Ground-state phase diagram of the 3-state Potts model on the double hcp lattice

The infinite double hcp lattice has sites (0,0,0), (0,0,2) of type A and (0,1,−1), (1,0,1) of type B, repeated with periods (1,1,0), (−1,2,0) and (0,0,4), with metric R² = x² + xy + y² + 2z². Each site has one of 3 colours s, and H = Σ J δ(sᵢ, sⱼ), counting each pair once, with couplings labelled by symmetry class.

class | R² | example | pairs per site
1 | 3 | (0,0,0) to (1,0,1), A–B | 3
1′ | 3 | (0,0,0) to (1,1,0), A–A | 3/2
1″ | 3 | (1,0,1) to (0,2,1), B–B | 3/2

Bound the ground-state energy per site, E₀, for all real J₁, J₁′ and J₁″.

With spatial averages P = ⟨δ(sᵢ, sⱼ)⟩, the energy per site is E = 3J₁P₁ + (3/2)J₁′P₁′ + (3/2)J₁″P₁″. An inequality that holds in every state of a small cluster can be averaged over all the cluster's symmetry images. That makes it a linear constraint on these moments in any configuration, periodic or not. Below, a, b, c, … are the values on a cluster's sites, in order, and brackets give the classes of their pairs.

On the equilateral triangle a (0,0,0), b (0,−1,1), c (1,0,1) [ab, ac in class 1; bc in 1″], weights −1, 1, 1 give ⟨Σ N²⟩ = 3 − 4P₁ + 2P₁″ ≥ 1, or L₁ = 1 − 2P₁ + P₁″ ≥ 0. Here N is the total weight of the sites of one colour, and 3 integers with a given sum have the least Σ N² when as equal as possible.
On the equilateral triangle a (0,0,0), b (1,1,0), c (1,0,1) [ac, bc in 1; ab in 1′], weights 1, 1, −1 give ⟨Σ N²⟩ = 3 − 4P₁ + 2P₁′ ≥ 1, or L₂ = 1 − 2P₁ + P₁′ ≥ 0.
On the regular tetrahedron a (0,0,0), b (0,−1,1), c (1,0,1), d (−1,1,1) [ab, ac, ad in 1; bc, bd, cd in 1″], unit weights give ⟨Σ N²⟩ = 4 + 6P₁ + 6P₁″ ≥ 4+1+1, or L₃ = −1 + 3P₁ + 3P₁″ ≥ 0.
On the regular tetrahedron a (2,−1,0), b (0,0,0), c (1,1,0), d (1,0,1) [ad, bd, cd in 1; ab, ac, bc in 1′], unit weights give ⟨Σ N²⟩ = 4 + 6P₁ + 6P₁′ ≥ 4+1+1, or L₄ = −1 + 3P₁ + 3P₁′ ≥ 0.
On the sites of L₃, weights −1, 1, 1, 1 give ⟨Σ N²⟩ = 4 − 6P₁ + 6P₁″ ≥ 1+1, or L₅ = 1 − 3P₁ + 3P₁″ ≥ 0.
On the sites of L₄, weights 1, 1, 1, −1 give ⟨Σ N²⟩ = 4 − 6P₁ + 6P₁′ ≥ 1+1, or L₆ = 1 − 3P₁ + 3P₁′ ≥ 0.

These, with the obvious P₁ ≥ 0, 1 − P₁′ ≥ 0 and 1 − P₁″ ≥ 0, enclose a polytope with 11 vertices. As E is linear, its least value at a vertex bounds E₀ from below.

vertex | k with Lₖ = 0 | P₁ | P₁′ | P₁″ | E
I | 1, 2 | 1 | 1 | 1 | (6J₁ + 3J₁′ + 3J₁″)/2
II | – | 0 | 1 | 1 | (3J₁′ + 3J₁″)/2
III | 1, 2, 5, 6 | 2/3 | 1/3 | 1/3 | (4J₁ + J₁′ + J₁″)/2
IV | 3 | 0 | 1 | 1/3 | (3J₁′ + J₁″)/2
V | 4 | 0 | 1/3 | 1 | (J₁′ + 3J₁″)/2
VI | 1, 5 | 2/3 | 1 | 1/3 | (4J₁ + 3J₁′ + J₁″)/2
VII | 2, 6 | 2/3 | 1/3 | 1 | (4J₁ + J₁′ + 3J₁″)/2
VIII | 3, 5 | 1/3 | 1 | 0 | (2J₁ + 3J₁′)/2
IX | 4, 6 | 1/3 | 0 | 1 | (2J₁ + 3J₁″)/2
X | 3, 4, 5, 6 | 1/3 | 0 | 0 | J₁
XI | 3, 4 | 0 | 1/3 | 1/3 | (J₁′ + J₁″)/2

Periodic structures realize these:
I: colour 1 everywhere.
II: colour 1 where x − y ≡ 2 mod 3; colour 2 for 1; otherwise colour 3 (4-site cell).
III: colour 1 where x + y + z ≡ 0 mod 2; otherwise colour 2 (8-site cell).
IV: colour 1 where 4x + 4y + z ≡ 1, 3 mod 8; colour 2 for 5, 7; otherwise colour 3 (8-site cell).
V: colour 1 where 4x + 4y + z ≡ 0, 2 mod 8; colour 2 for 4, 6; otherwise colour 3 (8-site cell).
VI: colour 1 where 2x + 3z ≡ 1 mod 6; otherwise colour 2 (12-site cell).
VII: colour 1 where 4x + 3z ≡ 2 mod 12; colour 2 for 8; otherwise colour 3 (12-site cell).
VIII: colour 1 where 4x + 3z ≡ 1, 7 mod 12; colour 2 for 9, 11; otherwise colour 3 (12-site cell).
IX: colour 1 where 2x + 3z ≡ 0 mod 6; colour 2 for 4; otherwise colour 3 (12-site cell).
X: colour 1 where 4x + 3z ≡ 0, 3, 5, 10 mod 12; colour 2 for 1, 4, 6, 11; otherwise colour 3 (12-site cell).
XI: colour 1 where x − y ≡ 0, 4, 5 mod 9; colour 2 for 3, 7, 8; otherwise colour 3 (12-site cell).

As all 11 are realized, the bound is always exact. A realized vertex is a ground state wherever no adjacent vertex (in brackets) is lower, for example:
V: J₁′ ≥ 0 (II), 2J₁ ≥ J₁′ (IX), J₁″ ≤ 0 (XI).
VI: J₁ + J₁″ ≥ 0 (I), J₁′ ≤ 0 (III), 2J₁ + J₁″ ≤ 0 (VIII).
VII: J₁ + J₁′ ≥ 0 (I), J₁″ ≤ 0 (III), 2J₁ + J₁′ ≤ 0 (IX).
VIII: J₁″ ≥ 2J₁ (IV), 2J₁ + J₁″ ≥ 0 (VI), J₁′ ≤ 0 (X).
IX: J₁′ ≥ 2J₁ (V), 2J₁ + J₁′ ≥ 0 (VII), J₁″ ≤ 0 (X).
X: 2J₁ + J₁′ + J₁″ ≥ 0 (III), J₁′ ≥ 0 (VIII), J₁″ ≥ 0 (IX), J₁′ + J₁″ ≥ 2J₁ (XI).
XI: J₁′ ≥ 0 (IV), J₁″ ≥ 0 (V), 2J₁ ≥ J₁′ + J₁″ (X).

The last table starts from the box in which each moment has its own range, and admits the Lₖ by cluster size. It counts the region's vertices and those that a structure realizes. The searches whose results were kept took 0.3 s.

inequalities | vertices | realized | relative volume
none | 8 | 2 | 1.93
up to 3 sites | 8 | 2 | 1.29
up to 4 sites | 11 | 11 | 1.00